Sturm sequences for two spins 3/2 in opposite fields

Two spins 3/2 with total Sᶻ = 0 have H = JS₁ᶻS₂ᶻ + b(S₁ᶻ − S₂ᶻ) + g(S₁⁺S₂⁻ + h.c.). Enclose the two lowest levels E₀ and E₁ for
  (a) J = 2, b = −1, g = 1
  (b) J = 2, b = −6, g = 1
  (c) J = −2, b = −3, g = 1
  (d) J = 1, b = 2, g = 1

Bounds are rounded outwards (lower ones down, upper ones up). Percentages come from the rounded numbers as printed, and are rounded up.

(a) In the states with S₁ᶻ = k − 3/2, for k = 0 to 3, H is tridiagonal, and the squared element from k to k + 1 is cₖ = g²(k + 1)²(3 − k)². The diagonal is d = (−1.5, 0.5, −1.5, −7.5), and c = (9, 16, 9). With √c ≤ (3, 4, 3), Gershgorin gives E₀ ≥ −10.5. Gaussian elimination writes H − E as a sum of squares, weighted by the pivots q₀ = d₀ − E and qₖ₊₁ = dₖ₊₁ − E − cₖ/qₖ. By Sylvester's law of inertia, as many are negative as there are levels below E. They are exact fractions, shown rounded:
E | pivots (rounded) | levels below E
−9.1 | 7.60, 8.42, 5.70, 0.02 | 0
−9 | 7.50, 8.30, 5.57, −0.12 | 1
−4.8 | 3.30, 2.57, −2.92, 0.38 | 1
−4.7 | 3.20, 2.39, −3.50, −0.23 | 2
So −9.1 < E₀ < −9 and −4.8 < E₁ < −4.7. E₁ − E₀ is 4.3 to within 2.4%.

(b) The diagonal is d = (13.5, 5.5, −6.5, −22.5), and c = (9, 16, 9). With √c ≤ (3, 4, 3), Gershgorin gives E₀ ≥ −25.5.
E | pivots (rounded) | levels below E
−23.1 | 36.60, 28.35, 16.04, 0.04 | 0
−23 | 36.50, 28.25, 15.93, −0.06 | 1
−7.3 | 20.80, 12.37, −0.49, 3.03 | 1
−7.2 | 20.70, 12.27, −0.60, −0.41 | 2
So −23.1 < E₀ < −23 and −7.3 < E₁ < −7.2. E₁ − E₀ is 15.8 to within 0.7%.

(c) The diagonal is d = (13.5, 3.5, −2.5, −4.5), and c = (9, 16, 9). With √c ≤ (3, 4, 3), Gershgorin gives E₀ ≥ −9.5.
E | pivots (rounded) | levels below E
−7.3 | 20.80, 10.37, 3.26, 0.04 | 0
−7.2 | 20.70, 10.27, 3.14, −0.17 | 1
−2.1 | 15.60, 5.02, −3.59, 0.11 | 1
−2 | 15.50, 4.92, −3.75, −0.10 | 2
So −7.3 < E₀ < −7.2 and −2.1 < E₁ < −2. E₁ − E₀ is 5.2 to within 2.0%.

(d) The diagonal is d = (−8.25, −2.25, 1.75, 3.75), and c = (9, 16, 9). With √c ≤ (3, 4, 3), Gershgorin gives E₀ ≥ −11.25.
E | pivots (rounded) | levels below E
−9.8 | 1.55, 1.74, 2.37, 9.76 | 0
−9.7 | 1.45, 1.24, −1.42, 19.78 | 1
−3.9 | −4.35, 3.72, 1.35, 0.97 | 1
−3.8 | −4.45, 3.57, 1.07, −0.85 | 2
So −9.8 < E₀ < −9.7 and −3.9 < E₁ < −3.8. E₁ − E₀ is 5.9 to within 1.7%.